A ring of 18 squares around 1/4 of a flux quantum

· · · A B C
D E F G H ·
· I ○ ○ J ·
· K L M N ·
O P Q R · ·

A flux f = 1/4 threads the hole ○, and the lettered unit squares are field-free, with Neumann walls. Bound the lowest eigenvalue λ₁ of the continuum magnetic Laplacian.

Bounds, including those on the difference between two levels, are rounded outwards (lower ones down, upper ones up). Gaps and that difference come from the printed bounds.

For an upper bound, let ψ have constant modulus, and let its phase change only across the strips from the hole to the outside: F, I and J of length 1; AG, LQ and MR of length 2. They add like resistors, to Σ1/length = 9/2, so λ₁ ≤ (π/2)²/(18×9/2) ≤ 0.0305.

From below, split ψ into its means on the squares and a remainder, which costs at least π². That gives 1/λ₁ ≤ 1/a + 1/π², where a is the lowest level of the squares' graph Laplacian, with the phase π/2 on KL and PQ. Less 0.0148, that matrix has these Gaussian pivots:

square | neighbours | diagonal | pivot
A | B G | 1.9852 | 1.985
B | A C H | 2.9852 | 2.481
C | B | 0.9852 | 0.582
D | E | 0.9852 | 0.985
E | D F I | 2.9852 | 1.970
F | E G | 1.9852 | 1.478
G | A F H | 2.9852 | 1.632
H | B G J | 2.9852 | 1.197
I | E K | 1.9852 | 1.164
J | H N | 1.9852 | 1.102
K | I L P | 2.9852 | 2.089
L | K M Q | 2.9852 | 2.506
M | L N R | 2.9852 | 2.586
N | J M | 1.9852 | 0.671
O | P | 0.9852 | 0.985
P | K O Q | 2.9852 | 1.361
Q | L P R | 2.9852 | 1.349
R | M Q | 1.9852 | 0.00092

All 18 are positive, so a > 0.0148 and λ₁ ≥ 0.0147. On Crouzeix–Raviart triangles of diameter h:

h | edges | Liu's bound | linear Ritz | gap/Ritz | time
1 | 123 | 0.0164 | 0.0211 | 22% | 10 ms
1/2 | 462 | 0.0176 | 0.0195 | 9.7% | 20 ms
1/4 | 1788 | 0.01814 | 0.01889 | 4.0% | 50 ms
1/8 | 7032 | 0.01835 | 0.01866 | 1.7% | 0.2 s

Given Liu's bound on a higher level, Lehmann–Goerisch with quartic elements encloses two.

f | graph bound | given | λ₁ | λ₂ | strips' bound
1/12 | 0.00166 | λ₃ ≥ 0.353 | 0.002084 to 0.002085 | 0.1817 to 0.1818 | π²/2916 ≤ 0.00339
1/6 | 0.00665 | λ₃ ≥ 0.365 | 0.008295 to 0.008296 | 0.1651 to 0.1652 | π²/729 ≤ 0.0136
1/4 | 0.0147 | λ₃ ≥ 0.379 | 0.01850 to 0.01851 | 0.1429 to 0.1430 | π²/324 ≤ 0.0305
1/3 | 0.0259 | λ₃ ≥ 0.392 | 0.03245 to 0.03247 | 0.1185 to 0.1186 | 4π²/729 ≤ 0.0542
5/12 | 0.0396 | λ₃ ≥ 0.401 | 0.04970 to 0.04971 | 0.09443 to 0.09445 | 25π²/2916 ≤ 0.0847
1/2 | 0.0526 | λ₃ ≥ 0.404 | 0.06568 to 0.06570 | 0.07606 to 0.07608 | π²/81 ≤ 0.122

At f = 1/2 they avoid crossing by 0.0103 to 0.0104, and the lower quartic state has these probabilities, in percent and uncertified:

   ·    ·    ·  0.3  0.6  0.8
 3.8  2.9  0.7  0.2  1.1    ·
   ·  5.7    ○    ○  3.4    ·
   ·  9.6 10.0  8.8  6.4    ·
12.7 11.7 11.0 10.3    ·    ·